Comparing six minima of two electrons on charges 1, 1, 1/3 and 1/3

Two electrons move in the continuum around fixed charges 1, 1, 1/3 and 1/3. In atomic units Ĥ has their kinetic energy and all Coulomb energies, including C/R among the centres. E(R) is the lowest level of the symmetry named:
(a) X(1), X(2), X(3) and X(4) lie on a line in that order, with spacing R, with charges (1, 1, 1/3, 1/3): ¹Σ⁺ (totally symmetric) of C∞v
(b) X(1), X(2), X(3) and X(4) lie on a line in that order, with spacing R, with charges (1, 1/3, 1, 1/3): ¹Σ⁺ (totally symmetric) of C∞v
(c) X(1), X(2), X(3) and X(4) lie on a line in that order, with spacing R, with charges (1/3, 1, 1, 1/3): ¹Σg⁺ (totally symmetric) of D∞h
(d) X(1), X(2), X(3) and X(4) go round a square of side R, with charges (1, 1/3, 1, 1/3): ¹Ag of D2h
(e) X(1), X(2), X(3) and X(4) go round a rhombus of side R, whose angle at X(1) is 60°, with charges (1, 1/3, 1, 1/3): ¹Ag of D2h
(f) X(1), X(2), X(3) and X(4) go round a rhombus of side R, whose angle at X(1) is 60°, with charges (1/3, 1, 1/3, 1): ¹Ag of D2h
How do their minima over R compare?

Bounds are rounded outwards (lower ones down, upper ones up). Differences between minima and their percentages come from the printed bounds.

At sizes chosen from an uncertified scan of each curve, correlated Gaussians give upper bounds. Lower bounds come from Bazley's projection of the repulsion, or from Temple's inequality weighted by the inverse kinetic energy, with Bazley's bound on the next level of the same symmetry. Near each minimum:

curve | C | enclosures of E at sizes R
(a) | (1/9)/1 + (1/3)/1 + 1/1 + 2·(1/3)/2 + (1/3)/3 ≈ 1.889 | [−1.0987611, −1.0987487] at 1.605, [−1.0987826, −1.0987696] at 1.62, [−1.0987638, −1.0987496] at 1.63
(b) | 3·(1/3)/1 + (1/9)/2 + 1/2 + (1/3)/3 ≈ 1.667 | [−0.9936441, −0.9936202] at 1.58, [−0.9936807, −0.9936572] at 1.6, [−0.9936450, −0.9936225] at 1.635
(c) | 2·(1/3)/1 + 1/1 + 2·(1/3)/2 + (1/9)/3 ≈ 2.037 | [−1.10534422, −1.10534304] at 1.678, [−1.10534792, −1.10534678] at 1.68, [−1.10534581, −1.10534459] at 1.694
(d) | 4·(1/3)/1 + (1/9)/1.414 + 1/1.414 ≈ 2.119 | [−1.07095280, −1.07095167] at 1.585, [−1.07095481, −1.07095376] at 1.59, [−1.07095320, −1.07095192] at 1.5925
(e) | (1/9)/1 + 4·(1/3)/1 + 1/1.732 ≈ 2.022 | [−1.02867418, −1.02867299] at 1.5975, [−1.02867660, −1.02867535] at 1.6, [−1.02867394, −1.02867274] at 1.608
(f) | 4·(1/3)/1 + 1/1 + (1/9)/1.732 ≈ 2.397 | [−1.12517103, −1.12516991] at 1.762, [−1.12517371, −1.12517252] at 1.77, [−1.12517168, −1.12517040] at 1.772

Scaling lengths by R turns R²Ĥ into a kinetic energy plus R times a fixed potential, so R²E is concave and lies above its chords. The chords through those sizes bound the minimum, and chords through further ones, which are not listed, show that E is higher in the rest of the range given. Where that range is open at one end or both, bounds without the electrons' repulsion cover what remains. A minimum over less than all R may be only local.

curve | sizes solved | range | R at the minimum | minimum | above (f)
(a) | 15 | R ≤ 21 | 1.605 to 1.63 | [−1.098797, −1.0987696] | [0.02637552, 0.0264087] (±0.063%)
(b) | 21 | R ≤ 3.7 | 1.58 to 1.635 | [−0.993780, −0.9936572] | [0.13139252, 0.1315211] (±0.049%)
(c) | 18 | all R | 1.678 to 1.694 | [−1.1053660, −1.10534678] | [0.01980652, 0.01983152] (±0.063%)
(d) | 19 | all R | 1.585 to 1.5925 | [−1.0709566, −1.07095376] | [0.05421592, 0.05422454] (±0.0079%)
(e) | 19 | R ≤ 6 | 1.5975 to 1.608 | [−1.0286818, −1.02867535] | [0.09649072, 0.09650295] (±0.0063%)
(f) | 17 | all R | 1.762 to 1.772 | [−1.1251783, −1.12517252] | —

The minima are ordered (f) < (c) < (a) < (d) < (e) < (b). At R = 1.77, (f) is at least 0.01980652 below each of the others anywhere in its range. Nothing is proved about other shapes.